Frustrating spins 1/2 on a polyhedron of 2 triangles, 4 quadrilaterals and 4 pentagons

All 13 sites have spin s = 1/2. H = Σ J Sᵢ·Sⱼ over 21 bonds:
J = 1 on the path 6–7–…–12, 1–2, 1–5, 1–8, 2–9, 3–4, 3–9, 4–5, 4–10, 6–11, 7–13, 9–12, 9–13
J = x on 2–3, 5–6, 12–13
As x rises from 0, bound the first point x* at which the ground state's total spin changes.

Bounds are rounded outwards (lower ones down, upper ones up), and the intercepts and slopes of the states' lines are rounded up. Percentages come from the printed bounds.

Write H = A + xB. For x ≤ 0, Lieb–Mattis applies to the sublattices {1,4,7,9,11} and {2,3,5,6,8,10,12,13}, of spins 5×1/2 = 5/2 and 8×1/2 = 4, so S = 3/2. Let E be the lowest energy with S = 3/2, and F that of the other 6 sectors. Certified diagonalization (0.2 s) gives, at x = 0:
S | multiplets | energy ≥ | slope ⟨B⟩ ≤
1/2 | 429 | −6.017 | −0.036
3/2 | 572 | −6.629 | 0.566
5/2 | 429 | −5.393 | 0.613
7/2 | 208 | −3.691 | 0.679
9/2 | 65 | −1.584 | 0.747
The 2 sectors left out have energy ≥ 0.801.

Split B into solvable pieces:
  S₂·S₃ ≥ −(1/2)×(1/2 + 1) = −0.75; likewise S₁₂·S₁₃
  S₅·S₆ ≥ −(1/2)×(1/2 + 1) = −0.75
So B ≥ −2×0.75 − 0.75 = −2.25. By Weyl, F ≥ −6.017 − 2.25x while E's state at x = 0 gives E ≤ −6.628 + 0.566x, so x* ≥ 0.611/2.816 ≥ 0.216.

E and F are concave, so they lie above their chords and below their states' lines ⟨A⟩ + x⟨B⟩. The spin holds while one of E's lines is under F's chords, and has changed once one of F's lines is under E's chords. A coarse scan first finds the spin changed at x = 1, so start there.
x = 1: E ≥ −6.147 with line −6.509 + 0.363x, and F ≥ −6.394 (S = 1/2) with line −5.736 − 0.656x.
  −6.509 + 0.363x minus F's chord is −0.492 at 0 and 0.248 at 1, so x* ≥ 1×0.492/0.74 ≥ 0.66.
  −5.736 − 0.656x minus E's chord is 0.893 at 0 and −0.245 at 1, so x* ≤ 1×0.893/1.138 ≤ 0.79.
x = 0.7: E ≥ −6.27 with line −6.582 + 0.448x, and F ≥ −6.221 (S = 1/2) with line −5.873 − 0.496x.
  [0, 0.7] is safe: at worst, at 0.7, −6.268 < −6.221.
  −6.582 + 0.448x minus F's chord is −0.0474 at 0.7 and 0.26 at 1, so x* ≥ 0.7 + 0.3×0.0474/0.3074 ≥ 0.7462.
  −5.873 − 0.496x minus E's chord is 0.0498 at 0.7 and −0.222 at 1, so x* ≤ 0.7 + 0.3×0.0498/0.2718 ≤ 0.7550.
x = 0.76: E ≥ −6.2428 with line −6.5714 + 0.4326x, and F ≥ −6.2515 (S = 1/2) with line −5.8507 − 0.5272x.
  −6.5714 + 0.4326x minus F's chord is −0.04758 at 0.7 and 0.008876 at 0.76, so x* ≥ 0.7 + 0.06×0.04758/0.056456 ≥ 0.7505.
  −5.8507 − 0.5272x minus E's chord is 0.05026 at 0.7 and −0.008572 at 0.76, so x* ≤ 0.7 + 0.06×0.05026/0.058832 ≤ 0.7513.

So 0.7505 ≤ x* ≤ 0.7513. The width is 0.11% of the lower end, and Weyl's bound reached 29% of that end. To first order in x, S = 1/2 would cross at (−6.017 + 6.629)/(0.566 + 0.036) ≈ 1.02. Classical spins start to cant near 0.600. Further diagonalization finds a ground state with S = 1/2 at x = 0.753, 1, 1.5, 2 and 3; S = 3/2 at x = 5 and 10.